Gap at charge neutrality of a Dirac cone in a square superlattice with plane group p4mm

In the infinite plane, H = σ·p + U + mσz with p = −i∇ and

U = 0
m = 0.1 − 1.5 C₁
C₁ = cos 2x cos y + cos x cos 2y

The coordinates are the phases of the reciprocal basis vectors b₁ and b₂, the second anticlockwise of the first, and energies are in units of ħ|b₁| times the cone's velocity. Reciprocal vectors G = (h, j) have integer entries, and |G|² = h² + j². Number the bands in order as …, −1, 1, …, continuing from the bare cones. Bound Δ = min E₁(k) − max E₋₁(k).

Bounds, including those on ‖W‖ and |k| below, are rounded outwards (lower ones down, upper ones up). Percentages and bounds on Δ come from the printed numbers.

Term-by-term estimates bound the two entries of W = U + mσz: −2.9 ≤ 0.1 − 1.5 C₁ ≤ 3.1 and −3.1 ≤ −0.1 + 1.5 C₁ ≤ 2.9. So ‖W‖ ≤ 3.1.

H has no lowest level, so a truncated matrix A gives no bound by itself. In the window |E| < 0.66, and for |k| ≤ 0.708, an omitted wave keeps a margin d = |G| − 0.708 − 3.1 − 0.66. If every d is positive, the omitted block of H − E has an inverse between ±1/d, even while W is being switched on. So by the Schur complement, with N states kept, bands −1 and 1 lie between levels N/2 and N/2 + 1 of A − R and the same levels of A + R, where R = Σ W|p⟩⟨p|W/d over the omitted states. A bound counts only if it falls inside the window. Where a coarse search puts the edges:

states | least d | E₋₁ at Γ, in A | certified | E₁ at Γ, in A | certified
18 | (√4 − 0.708) − 3.76 ≈ −2.47 | −0.1000 | no bound | 0.1000 | no bound
42 | (√8 − 0.708) − 3.76 ≈ −1.64 | −0.0663 | no bound | 0.0663 | no bound
90 | (√16 − 0.708) − 3.76 ≈ −0.47 | −0.0678 | no bound | 0.0678 | no bound
162 | (√26 − 0.708) − 3.76 ≈ 0.63 | −0.0706 | [−0.078, −0.063] | 0.0706 | [0.063, 0.078]
274 | (√45 − 0.708) − 3.76 ≈ 2.24 | −0.07050 | [−0.07061, −0.07040] | 0.07050 | [0.07040, 0.07061]

In A, E₋₁ is too low with 18 states and too high with 42 or 90 states, and E₁ is too low with 42 or 90 states and too high with 18 states. The lattice's symmetries, with the spin turned to match and time reversed for each reflection, leave 1/8 of the zone, a triangle with corners Γ = (0, 0), X = (1/2, 0) and M = (1/2, 1/2).

k | bare cones | E₋₁ | E₁
Γ | 0, 0 | [−0.071, −0.070] | [0.070, 0.071]
X | −0.50, 0.50 | [−0.395, −0.393] | [0.393, 0.395]
M | −0.71, 0.71 | [−0.566, −0.565] | [0.565, 0.566]

A is affine in k. On a triangle, the top Ritz value of A + R in the centre's states up to band −1 is convex, and so greatest at a corner. Six triangles give E₋₁ ≤ −0.054:

corners | top Ritz value there
Γ, (1/8, 0), (1/16, 1/16) | −0.054, −0.117, −0.096
(1/16, 1/16), (1/8, 0), (1/8, 1/8) | −0.099, −0.114, −0.159
(1/8, 0), (1/4, 0), (1/8, 1/8) | −0.123, −0.214, −0.145
(1/8, 1/8), (1/4, 0), (1/4, 1/4) | −0.160, −0.193, −0.295
(1/4, 0), X, (1/4, 1/4) | −0.215, −0.382, −0.262
(1/4, 1/4), X, M | −0.295, −0.338, −0.529

For E₁, add to A − R a large multiple of the projector on the centre's states up to band −1. By its rank, the least eigenvalue is still at most the level that bounds E₁. That is concave, and so least at a corner. Six triangles give E₁ ≥ 0.054:

corners | least eigenvalue there
Γ, (1/8, 0), (1/16, 1/16) | 0.054, 0.117, 0.096
(1/16, 1/16), (1/8, 0), (1/8, 1/8) | 0.099, 0.114, 0.159
(1/8, 0), (1/4, 0), (1/8, 1/8) | 0.123, 0.214, 0.145
(1/8, 1/8), (1/4, 0), (1/4, 1/4) | 0.160, 0.193, 0.295
(1/4, 0), X, (1/4, 1/4) | 0.215, 0.382, 0.262
(1/4, 1/4), X, M | 0.295, 0.337, 0.528

Conversely, E₋₁ ≥ −0.07061 at Γ and E₁ ≤ 0.07061 there too, so Δ ≤ 0.14122. The slack is the distance to that, as a share of its size. Now bisect the worst cell repeatedly, each half keeping its parent's bound if that is better.

triangles | max E₋₁ ≤ | min E₁ ≥ | Δ ≥ | slack | time
6 + 6 | −0.054 | 0.054 | 0.108 | 24% | 1.9 s
24 + 24 | −0.07040 | 0.07040 | 0.14080 | 0.30% | 8.0 s

So 0.14080 ≤ Δ ≤ 0.14122. Discarding the cells whose bounds rule them out puts the maximum within 0.012 of Γ and the minimum within 0.012 of Γ, up to symmetry.